Extended Bose–Hubbard model on the lattice of corner-sharing octahedra at filling 1/3

Each site of the infinite lattice of corner-sharing octahedra (the anion sites of a cubic perovskite) holds any number of bosons, n = b†b. A site has 8 neighbours.
H = −Σ_⟨ij⟩ K_ij + Σ_⟨ij⟩ n_i n_j + Σ u_i, with K_ij = b_i†b_j + h.c. and u = 5n(n − 1).
Bound e, the lowest energy per site at mean density ⟨n⟩ = 1/3.

Bounds and percentage ranges are rounded outwards (lower ends down, upper ends up). Gaps and other percentages come from the printed numbers.

Anderson's bound writes H as a sum of overlapping cluster Hamiltonians h, each at least its lowest level. A chemical potential handles the density: replacing u by v = u + 8n shifts e by 8/3. Each h conserves N = Σ n, so small N can be diagonalized (levels at or near the minimum are rounded down, to certified floors). For the tail of large N, h is bounded by a sum of one-site floors, since ±K_ij ≤ n_i + n_j, and n_i n_j ≥ 0.
A bond has h = −K₁₂ + n₁n₂ + (1/8)(v₁ + v₂). On |1, 1⟩, |2, 0⟩ (symmetrized) it is [3, −2; −2, 13/4]. For N = 0…2 the lowest levels are 0, −0.0001, 1.121. For whole n the floor is 0.625n² − 0.625n ≥ 0 on each end, so h ≥ 0 for all N. So e ≥ −8/3 + 4 × (−0.0001) ≥ −2.668.

For the star of bonds around a site, let h be 0.59u + 2.06n at the centre, plus the mean of 0.41u + 2.11n − 4K + 4n n_centre over its 8 neighbours. For N = 0…6 the lowest levels are 0, −0.513, −0.697, −0.7123, −0.612, −0.419, −0.146, and none is below 0.199 from there to N = 18. For whole n the floor is 2.95n² − 4.89n ≥ 0.7n − 2.64 on the centre and 0.25625n² − 0.4925n ≥ 0.7n − 1.36 on each of 8 tips, so h ≥ 0.7N − 13.52, which is at least −0.22 from N = 19 on. The stars add up to H with u replaced by u + 4.17n, so e ≥ −1.39 − 0.7123 ≥ −2.103.

Trial states bound e from above. The best Gutzwiller product of one-site states that was found has probabilities P(0), P(1), … ≈ 0.689, 0.288, 0.022, 0.001, <0.001, … with |⟨b⟩| = 0.56. From its unrounded amplitudes, on-site energy 0.2329, neighbours' interaction 0.4444 and hopping −2.5417 give e ≤ −1.864. Products of clusters of 2 sites, holding 1/8 of the bonds, give −1.871. Those of 3 sites, holding 1/4 of the bonds, give −1.879. Those of 4 sites, holding 5/16 of the bonds, give −1.883.

In the table, a cluster's bonds first have equal weights within a class, each with its share of its ends. Then each u, n, K_ij and n_i n_j gets its own weight. The chemical potential is optimized for every entry. Sectors up to the listed N are certified one by one, on symmetric states, which hold the lowest level by Perron–Frobenius. A star's rim is the bonds among its tips. Gaps from the reweighted bounds to −1.883 are relative to T = 2.53, the size of the hopping energy in the cluster product.
clusters | sites | N ≤ | states in the largest sector | e ≥ (equal) | e ≥ (reweighted) | gap | seconds
bonds | 2 | 24 | 13 | −2.667 | −2.667 | 31% | 0.05
triangles | 3 | 4 | 4 | −2.667 | −2.667 | 31% | 0.02
two triangles on one bond | 4 | 6 | 30 | −2.341 | −2.336 | 18% | 0.1
stars | 9 | 20 | 2099 | −2.105 | −2.103 | 8.7% | 1
stars with their rims | 9 | 20 | 47586 | −2.158 | −2.103 | 8.7% | 26

For the stars, leaving the weights of n or of u unoptimized gives −2.103 or −2.105. With all weights free, also making equivalent sites agree on every P(n) up to n = 4 adds nothing visible. At the reweighted optimum (−2.103) the 9-site cluster has N = 3, and P(n) ≈ 0.684, 0.299, 0.017, <0.001, … on a site of degree 8, against 0.689, 0.290, 0.021, <0.001, … in the cluster product. Thus −2.103 ≤ e ≤ −1.883, and the Gutzwiller bound is too high by 0.75% to 9.5% of T.

With the hopping scaled by s, using reweighted stars:
s | e ≥ | Gutzwiller e ≤ | its largest |⟨b⟩|
1/4 | −0.264 | −0.053 | 0.52
1/2 | −0.825 | −0.625 | 0.55
3/4 | −1.458 | −1.235 | 0.56
5/4 | −2.754 | −2.504 | 0.57
3/2 | −3.409 | −3.150 | 0.57
2 | −4.727 | −4.455 | 0.57
As e is concave in s, the true hopping energy at s = 1 is at least (−4.727 + 1.883)/1 = −2.844 and at most (−1.883 + 0.264)/0.75 < −2.158.